N-representability conditions along a potential curve: starting from 4 electrons in 6 orbitals of dimethylzinc

We compare three geometries.
A. Dimethylzinc (C₂H₆Zn, SMILES C[Zn]C, with its heavy atoms numbered from the left). Its heavy atoms lie in the xy plane. Bond lengths in Å: Zn–C3 2.04; C3–H9 1.09.
B. Dimethylzinc, with its C3–H9 bond stretched from 1.09 to 1.50 Å. Its heavy atoms lie in the xy plane. Bond lengths in Å: Zn–C3 2.04.
C. Dimethylzinc, with its C3–H9 bond stretched from 1.09 to 2.65 Å. Its heavy atoms lie in the xy plane. Bond lengths in Å: Zn–C3 2.04.

We keep 4 electrons in 6 localized RHF/def2-SVP orbitals, and freeze the other 44. Filled in the mean field: 1 = σ(Zn–C3), 2 = σ(C3–H9). Empty: 3 = pz(Zn), 4 = p(Zn), 5 = σ*(C3–H9), 6 = σ*(Zn–C3).

H = Σ h_pq E_pq + ½ Σ (pq|rs)(E_pq E_rs − δ_qr E_ps), where E_pq = a_p†a_q + b_p†b_q, and a and b annihilate up and down electrons. Our bounds are for this finite model, defined by these rounded integrals, with h_pq = h_qp, (pq|rs) = (qp|rs) = (rs|pq) and all others zero. Repulsion integrals under 15 were replaced by their mean field. All energies are in millihartree. H leaves out the nuclear repulsion and the frozen electrons' energy, which change with the geometry, so only the gaps can be compared between geometries. Each integral is given at A/B/C.
h11 = −1742/−1712/−1636, h22 = −2070/−1694/−1203, h33 = −741/−723/−680, h44 = −760/−743/−693, h55 = −1217/−1314/−1275, h66 = −1054/−841/−725, h12 = −129/−102/−36, h15 = −47/−47/−30, h16 = 289/216/162, h24 = 55/49/36, h25 = −150/−163/−180, h26 = 54/29/0, h45 = −25/−34/5, h46 = −36/−28/0, h56 = 70/58/41
(11|11) = 527/545/571, (11|22) = 390/351/272, (11|33) = 287/286/282, (11|44) = 287/287/281, (11|55) = 401/388/389, (11|66) = 442/428/427, (22|22) = 682/542/387, (22|33) = 204/192/163, (22|44) = 213/204/176, (22|55) = 628/533/381, (22|66) = 352/298/226, (33|33) = 340/340/340, (33|44) = 299/299/298, (33|55) = 204/198/191, (33|66) = 283/279/280, (44|44) = 340/338/335, (44|55) = 212/208/201, (44|66) = 283/279/278, (55|55) = 634/570/470, (55|66) = 364/329/308, (66|66) = 402/370/360
(12|12) = 21/19/16, (13|13) = 20/19/15, (14|14) = 20/18/15, (15|15) = 21/23/31, (16|16) = 101/89/88, (25|25) = 150/154/151, (34|34) = 20/20/20, (36|36) = 29/23/24, (46|46) = 29/23/23, (56|56) = 16/0/0
(11|12) = 24/0/0, (11|16) = −85/−78/−91, (11|25) = 83/99/125, (11|26) = −19/−15/0, (11|45) = 0/0/−24, (22|12) = 16/27/17, (22|15) = 23/23/15, (22|16) = −102/−69/−36, (22|24) = −55/−49/−36, (22|25) = 0/−16/−50, (22|26) = −16/0/0, (22|46) = 18/15/0, (33|16) = 33/30/27, (33|24) = 0/0/18, (33|25) = 22/27/39, (44|16) = 33/29/26, (44|24) = 0/0/21, (44|25) = 17/23/33, (55|12) = 0/21/0, (55|15) = 0/17/0, (55|16) = −113/−93/−88, (55|24) = −49/−50/−34, (55|25) = 0/0/48, (66|12) = 16/0/0, (66|16) = −68/−53/−49, (66|25) = 75/77/88, (66|45) = 0/0/−19
(12|15) = 17/19/21, (13|36) = 23/18/17, (14|46) = 23/18/16, (15|56) = −16/0/−16, (16|24) = 16/16/0, (16|25) = −45/−44/−43, (24|25) = 0/0/17, (25|45) = −20/−28/−35

We want one set of conditions that bounds the energy E of the lowest singlet well at all three geometries. Which are needed where? The variational 2-RDM (two-electron reduced density matrix) lower bound, or bootstrap, is a semidefinite program. Its unknowns are the one- and two-body moments (expectation values), and it minimizes ⟨H⟩ under conditions that the true state meets. The moments that it finds, the minimizer, need not be those of any state. They can be taken real, and averaged over spin rotations and the changes of orbitals' signs that leave H unchanged. We start with the sum rules ⟨N⟩ = 4, ⟨E_pq N⟩ = 4⟨E_pq⟩ and ⟨S²⟩ = 0, and with ⟨O†O⟩ ≥ 0 for every O that removes two electrons (the P condition), adds two (Q) or moves one (G). At each step we try further conditions, going on to larger ones, up to a limit, if none gains much. We shortlist them by their results, and from that list keep the cheapest that lowers the largest gap at least three quarters as much as the best.

For orbital 1, say, α1 = a1†a1, β1 = b1†b1, α1′ = 1 − α1, n1 = E11, m1 = 2 − n1, S1 is its spin, and z1, s1 and d1 project on zero, single and double occupation. Numbers are computed in floating point unless they are called proved. Proved bounds are rounded outwards. Unproved energies and gains can be off by 1 in their last digit, as we round them so that they add up. Working uses the printed numbers, an expectation value given without working uses the unrounded moments, and a 0 may be a small number rounded.

The upper bounds come from trial states. Their main configurations are given as the number of electrons in each orbital, with their weights rounded down.
At A, the lowest singlet eigenvector is at −4923.966, with 220000 98.2%, 200020 0.72%, 020002 0.68%, 110011 0.20%, 110101 0.04%, 020200 0.02%.
At B, the lowest singlet eigenvector is at −4394.923, with 220000 96.7%, 200020 2.4%, 020002 0.35%, 110011 0.23%, 110101 0.04%, 020020 0.02%.
At C, the lowest singlet eigenvector is at −3739.166, with 220000 82.2%, 200020 13.8%, 210010 2.1%, 200110 0.48%, 020002 0.28%, 110011 0.24%.

Step 1. P, Q and G leave gaps of 0.682, 0.841 and 1.305.

We look at A. We show a few of the moments, rounded, in units of 10⁻⁵. We mostly pick ones that differ a lot from the trial state's, or that a test below depends on.
moment | meaning | trial state | minimizer
d5 | σ*(C3–H9) doubly occupied | 748 | 809
m1m2 | holes in σ(Zn–C3) times holes in σ(C3–H9) | 297 | 935
m1n5 | holes in σ(Zn–C3) times electrons in σ*(C3–H9) | 298 | 935
S2·S5 | spin correlation of σ(C3–H9) and σ*(C3–H9) | −151 | −136
S2·S6 | spin correlation of σ(C3–H9) and σ*(Zn–C3) | −10 | −96
E51² | a pair from σ(Zn–C3) to σ*(C3–H9) | −2044 | −4957
E51E62 | electrons from σ(Zn–C3) to σ*(C3–H9) and from σ(C3–H9) to σ*(Zn–C3) | −4890 | −7192
Against the trial state, the minimizer changes the terms of H that move no electrons by +1.02. Among the others, it saves most on moving a pair from σ(Zn–C3) to σ*(C3–H9) (−0.61), then two electrons from σ(Zn–C3) and σ(C3–H9) to σ*(C3–H9) and σ*(Zn–C3) (−0.40), then a pair from σ(C3–H9) to σ*(C3–H9) (−0.20).
With K = n3 + n4 + n5 + n6 electrons excited, ⟨K(K − 1)⟩/⟨K⟩ would be 1 for double excitations alone. It is 1.02 in the trial state and 1.37 in the minimizer, whose excitations come in larger bunches.

To find the numbered tests, we scan thousands of simple inequalities at the minimizer, and pick a few that it breaks, favouring short ones with a large estimated gain.

(1) X = α2′ + β5 − α5 takes integer values, so X(X − 1) ≥ 0.
⟨½X(X − 1)⟩ = ⟨α5 − α2′α5 + α2′β5 − α5β5⟩ = 880 − 871 + 780 − 809 = −20, which is impossible. The trial state gives 4.1. Mixing in 20/24.1 ≈ 83% of the trial state would repair it, so alone it can close at most that much of the gap.

We look at B.
moment | meaning | trial state | minimizer
z1 | σ(Zn–C3) empty | 436 | 527
m1m2 | holes in σ(Zn–C3) times holes in σ(C3–H9) | 381 | 996
m1n5 | holes in σ(Zn–C3) times electrons in σ*(C3–H9) | 457 | 1043
S1·S6 | spin correlation of σ(Zn–C3) and σ*(Zn–C3) | −221 | −226
E51E62 | electrons from σ(Zn–C3) to σ*(C3–H9) and from σ(C3–H9) to σ*(Zn–C3) | −5208 | −6985
Against the trial state, the minimizer changes the terms of H that move no electrons by +1.27. Among the others, it saves most on moving two electrons from σ(Zn–C3) and σ(C3–H9) to σ*(C3–H9) and σ*(Zn–C3) (−0.61), then a pair from σ(Zn–C3) to σ*(C3–H9) (−0.60), then a pair from σ(C3–H9) to σ*(C3–H9) (−0.29).
⟨K(K − 1)⟩/⟨K⟩ is 1.20, against 1.02 in the trial state.

(2) The spin of σ*(Zn–C3) can couple to σ(Zn–C3) only while that holds one electron, and S1·S6 is −¾ in a singlet and ¼ in a triplet. So S1·S6 ≥ −¾ s1.
⟨¾ s1 + S1·S6⟩ = ¾(281) + (−226) = −15.25, which is impossible. The trial state gives 21.4. So alone it can close at most 15.25/36.65 ≈ 42% of the gap.

We look at C. The unit is now 10⁻⁴.
moment | meaning | trial state | minimizer
z1 | σ(Zn–C3) empty | 43 | 54
m1m2 | holes in σ(Zn–C3) times holes in σ(C3–H9) | 104 | 191
m1n5 | holes in σ(Zn–C3) times electrons in σ*(C3–H9) | 144 | 225
n5n6 | electrons in σ*(C3–H9) times electrons in σ*(Zn–C3) | 87 | 164
E61E52 | electrons from σ(Zn–C3) to σ*(Zn–C3) and from σ(C3–H9) to σ*(C3–H9) | 811 | 945
Against the trial state, the minimizer changes the terms of H that move no electrons by +1.12. Among the others, it saves most on moving two electrons from σ(Zn–C3) and σ(C3–H9) to σ*(C3–H9) and σ*(Zn–C3) (−1.16), then an electron from σ(Zn–C3) to σ*(Zn–C3) (−0.92), then a pair from σ(Zn–C3) to σ*(Zn–C3) (−0.59).

Erdahl's T2 condition is ⟨O†O + OO†⟩ ≥ 0 for any sum O of products of a creator followed by two annihilators. The three-body terms cancel.
(3) This tests the amplitude for moving an electron from σ(Zn–C3) to σ(C3–H9) with the T2 operators u = b1†a1a6, v = b2†a1a6 and w = b1†a1a2, writing (u,v) for ⟨u†v + vu†⟩.
(u,u) = ⟨α1β1′α6 + α1′β1α6′⟩ = ⟨α1′ − α1′β1′ − α1′α6 + β1′α6⟩ = 89 − 54 − 71 + 43 = 7
(v,v) = ⟨α1β2′α6 + α1′β2α6′⟩ = ⟨α1′ − α1′β2′ − α1′α6 + β2′α6⟩ = 89 − 55 − 71 + 45 = 8
(w,w) = ⟨α1β1′α2 + α1′β1α2′⟩ = ⟨β1′ − α1′β1′ + α1′α2′ − β1′α2′⟩ = 89 − 54 + 40 − 55 = 20
(u,v) = ⟨b2†b1α1′ − b2†b1α6⟩ = 9 − (−4) = 13
(u,w) = ⟨−a6†a2α1′ + a6†a2β1′⟩ = −10 + 1 = −9
(v,w) = ⟨−a6†b1†b2a2⟩ = −2
For O = 4u − 3v + w, (O,O) = 16(7) + 9(8) + 20 − 24(13) + 8(−9) − 6(−2) = −168, which is impossible. The trial state gives 98.

T1 is like T2, but for products of three annihilators. T2′ extends T2 by letting each of its two squares add its own single annihilators, on any of the same orbitals, to O. Braces limit O to some orbitals. Three sets in braces give the orbitals for each of O's three factors. Doublet or quartet limits O to that spin. We can ask that a few orbitals have a positive reduced density matrix, with only the electron numbers and spins that the other orbitals can complete. Its higher moments are new unknowns, shared with any other condition on those orbitals.
A condition's cost is its number of Lagrange multipliers: one for an equation or inequality, and r(r + 1)/2 for each spin block with r rows, which makes 2034 for P, Q and G. Its gain is the rise in the bound when we add it and solve again.
To search for good orbitals for a type of condition, we estimate the gains of many choices at one geometry, solve with up to three of the most promising, and list the best at that geometry. Other candidates may just take the orbitals of a numbered test. In all we solve with 18 conditions, and list 12.
condition | cost | gain at A | gain at B | gain at C | largest gap
(1) alone | 1 | 0.051 | 0.007 | 0.000 | 1.305
(2) alone | 1 | 0.010 | 0.008 | 0.000 | 1.305
(3) with any coefficients | 6 | 0.036 | 0.023 | 0.054 | 1.251
(1) for every choice of orbitals | 30 | 0.055 | 0.012 | 0.000 | 1.305
(2) for every choice of orbitals | 30 | 0.055 | 0.012 | 0.000 | 1.305
T2′ on {2,3} | 81 | 0.000 | 0.000 | 0.000 | 1.305
density matrix of {1,2,6} | 91 | 0.122 | 0.127 | 0.228 | 1.077
T1 on {1,5}{2,5}{2,5,6} | 101 | 0.148 | 0.128 | 0.353 | 0.952
quartet T1 | 210 | 0.000 | 0.000 | 0.000 | 1.305
T1 on {1,2,4,5} | 220 | 0.187 | 0.331 | 0.363 | 0.942
T1 on {1,2,5,6} | 220 | 0.291 | 0.310 | 0.593 | 0.712
T2 on {1,5,6}†{2,5}{1,2,5} | 345 | 0.264 | 0.217 | 0.237 | 1.068
We keep T1 on {1,2,5,6}, and the gaps become 0.391, 0.531 and 0.712.

Step 2. The largest gap is at C. The unit is now 10⁻⁵.
moment | meaning | trial state | minimizer
d3 | pz(Zn) doubly occupied | 15 | 27
m1m2 | holes in σ(Zn–C3) times holes in σ(C3–H9) | 1042 | 1301
S2·S5 | spin correlation of σ(C3–H9) and σ*(C3–H9) | −1793 | −1697
E61 | an electron from σ(Zn–C3) to σ*(Zn–C3) | 6216 | 6217
E32E53 | electrons from σ(C3–H9) to pz(Zn) and from pz(Zn) to σ*(C3–H9) | −3 | −30

(4) This tests the amplitude for moving an electron from σ(C3–H9) to σ*(C3–H9) with the T2 operators u = b3†a2a3 and v = b3†a3a5.
(u,u) = ⟨α2α3β3′ + α2′α3′β3⟩ = ⟨α3 − α2′α3 + α2′β3 − α3β3⟩ = 31 − 24 + 15 − 27 = −5, which is already impossible
(v,v) = ⟨α3β3′α5 + α3′β3α5′⟩ = ⟨β3 − α3β3 + α3α5 − β3α5⟩ = 31 − 27 + 18 − 15 = 7
(u,v) = ⟨−a5†a2α3 + a5†a2β3⟩ = −4 + (−7) = −11
For O = 2u + v, (O,O) = 4(−5) + 7 + 4(−11) = −57, which is impossible. The trial state gives 0.

We solve with 25 conditions, and list 11.
condition | cost | gain at A | gain at B | gain at C | largest gap
(4) alone | 1 | 0.000 | 0.000 | 0.013 | 0.699
T2 on {3}†{3}{2,5} | 13 | 0.002 | 0.000 | 0.013 | 0.699
T2′ on {2,3} | 81 | 0.002 | 0.000 | 0.003 | 0.709
density matrix of {1,2,5} | 91 | 0.086 | 0.070 | 0.093 | 0.619
T1 on {1,2,4,5} | 220 | 0.053 | 0.082 | 0.090 | 0.622
T2 on {2,4,5}†{2,4}{4,5} | 276 | 0.089 | 0.049 | 0.014 | 0.698
T2 on {1,2,5}†{2,5}{2,5,6} | 345 | 0.016 | 0.018 | 0.020 | 0.692
density matrix of {1,2,5,6} | 507 | 0.339 | 0.443 | 0.603 | 0.109
T2 on {1,2,5}†{5,6}{1,2,5,6} | 786 | 0.059 | 0.034 | 0.180 | 0.532
T1 on {1,2,4,5,6} | 875 | 0.204 | 0.277 | 0.336 | 0.376
T2′ on {1,2,5,6}†{2,5}{2,5,6} | 898 | 0.057 | 0.057 | 0.118 | 0.594
We keep the density matrix of {1,2,5,6}, and the gaps become 0.052, 0.088 and 0.109.

The non-parallelity error, the largest gap less the smallest, has gone from 0.623 to 0.057. For comparison, P, Q and G would leave 0.127, 0.221 and 0.329 with all of T1 at a cost of 2695, or 0.007, 0.010 and 0.005 with all of T2′ at a cost of 30201.

For the conditions that we kept, the Lagrange multipliers write H as a constant plus terms with nonnegative expectation values (a sum-of-squares certificate, too long to print). Rounding them and the trial states, checking in exact arithmetic and rounding the result outwards proves −4924.019 ≤ E(A) ≤ −4923.966, −4395.011 ≤ E(B) ≤ −4394.922 and −3739.276 ≤ E(C) ≤ −3739.166.
Evaluating the certificate in the trial state shows where the remaining gap at C is, rounded so as to add up: 0.037 in P, 0.021 in Q, 0.042 in G and 0.009 in the density matrix of {1,2,5,6}. The other condition has under 0.001.